Bounds on the addition energy of a sawtooth ring of 5 triangles in the Hubbard model

The 10 sites have one orbital each, and the 15 bonds are 1–2–3–4–5, 1–5, 1–6, 1–7, 2–6, 2–8, 3–8, 3–9, 4–9, 4–10, 5–7 and 5–10. The Hamiltonian is H = −Σ tᵢⱼhᵢⱼ + U Σ nᵢ↑nᵢ↓, where hᵢⱼ = Σσ (c†ᵢσ cⱼσ + h.c.) hops along a bond. The hopping tᵢⱼ is 2 on 1–6, 1–7, 2–6, 2–8, 3–8, 3–9, 4–9, 4–10, 5–7 and 5–10, and 1 on the other bonds, with U = 6.

E(N) is the lowest energy of this finite lattice model with N electrons and any spin. We bound Δ = E(9) + E(7) − 2E(8).

Bounds are rounded outwards (lower ones down, upper ones up). Differences and percentages come from the printed numbers.

The one-electron levels are −5.123, −3.560 (twice), −0.668 (twice), 2.286 (twice), 2.942 (twice) and 3.123, so eight free electrons leave an open shell, with two in the two orbitals at −0.668.

energy | N = 7 | N = 8 | N = 9 | second difference
free electrons | −25.154 | −25.822 | −26.490 | 0.000
least interaction energy | 0 | 0 | 0 | 0
best determinant found (upper bounds) | −18.216 | −17.338 | −14.973 | 1.487
Lanczos vector (upper bounds) | −19.862 | −19.088 | −17.222 | 1.092

The Lanczos vectors have spins 1/2, 1 and 1/2. To prove Δ > 0, lower bounds on E(7) and E(9) must add up to more than 2×(−19.088) = −38.176. For each N we minimize ⟨H⟩ over moments for which ⟨A†B⟩ is a positive semidefinite matrix and ⟨A†(Σnᵢ − N)⟩ = 0, averaging over the 10 permutations of the sites that preserve H, and verify the dual solution in interval arithmetic. For N = 7 and 9 every multiplet has a member with total Sᶻ = ½, so that is fixed too. Rung 0 draws A and B from 1, cᵢσ, nᵢ, nᵢ↑nᵢ↓, cᵢ↑cᵢ↓ and the spins Sᵢ, and each later rung adds a family, all together with adjoints, spin-rotated images and i ↔ j.

rung | added | most moments | seconds | E(7) ≥ | E(8) ≥ | E(9) ≥ | Δ ≥ | Δ ≤
0 | – | 85 | 0.2 | −25.154 | −25.822 | −26.491 | −13.469 | 14.560
1 | nᵢ↓cᵢ↑ on the 10 sites | 119 | 0.2 | −21.344 | −20.806 | −18.959 | −2.127 | 4.528
2 | Sᶻᵢcⱼ↑ + S⁻ᵢcⱼ↓ on the 15 bonds | 312 | 0.7 | −20.501 | −19.848 | −18.125 | −0.450 | 2.612
3 | Sᶻᵢcₖ↑ + S⁻ᵢcₖ↓ on the 20 pairs i, k two bonds apart | 810 | 5.7 | −20.252 | −19.618 | −17.824 | 0.100 | 2.152
4 | Sᵢ×Sⱼ on the 15 bonds | 842 | 4.3 | −20.252 | −19.618 | −17.824 | 0.100 | 2.152
5 | nᵢcⱼ↑ on the 15 bonds | 1291 | 14 | −20.197 | −19.544 | −17.773 | 0.206 | 2.004
6 | c†c and cc on all 45 pairs (the D, Q and G conditions) | 2050 | 38 | −20.066 | −19.418 | −17.645 | 0.465 | 1.752
7 | Sᶻᵢ(nⱼ↓ − ½)cⱼ↑ + S⁻ᵢ(nⱼ↑ − ½)cⱼ↓ on the 15 bonds | 2628 | 64 | −20.012 | −19.331 | −17.561 | 0.603 | 1.578

Rung 3 is the first to prove Δ > 0. By the last, eight electrons are favoured over both 7 and 9 for every chemical potential between −19.088 + 20.012 = 0.924 and −17.561 + 19.088 = 1.527. The last brackets on the three energies are 0.150, 0.243 and 0.339 wide, which makes that on Δ 0.975 wide, or 89% of the trial states' |Δ|.

Rung 7 gives these bounds when it is told less about the sector.

rung 7 with | E(7) ≥ | E(8) ≥ | E(9) ≥ | Δ ≥ | Δ ≤
no condition on Sᶻ | −20.065 | −19.331 | −17.652 | 0.459 | 1.578
only ⟨Σnᵢ⟩ = N | −20.066 | −19.332 | −17.655 | 0.455 | 1.580

These are some of the last rung's uncertified moments, with the symmetry-averaged trial states' in brackets.

moment | N = 7 | N = 8 | N = 9
⟨n₁⟩ | 0.701 (0.703) | 0.768 (0.765) | 0.870 (0.867)
⟨n₆⟩ | 0.699 (0.697) | 0.832 (0.835) | 0.930 (0.933)
Σ⟨nᵢ↑nᵢ↓⟩ | 0.576 (0.617) | 0.748 (0.804) | 1.021 (1.096)

Around other electron numbers, rung 6 gives:

N | E(N) ≥ | E(N) ≤ | Δ ≥ | trial Δ | Δ ≤
4 | −16.138 | −16.064 | – | – | –
5 | −18.454 | −18.337 | 0.014 | 0.164 | 0.398
6 | −20.522 | −20.446 | 2.372 | 2.693 | 2.845
7 | −20.066 | −19.862 | −0.216 | 0.190 | 0.598
8 | −19.418 | −19.088 | 0.465 | 1.092 | 1.752
9 | −17.645 | −17.222 | −0.113 | 0.521 | 1.367
10 | −15.139 | −14.835 | 1.801 | 2.730 | 3.338
11 | −10.224 | −9.718 | −0.347 | 0.430 | 1.442
12 | −4.644 | −4.171 | – | – | –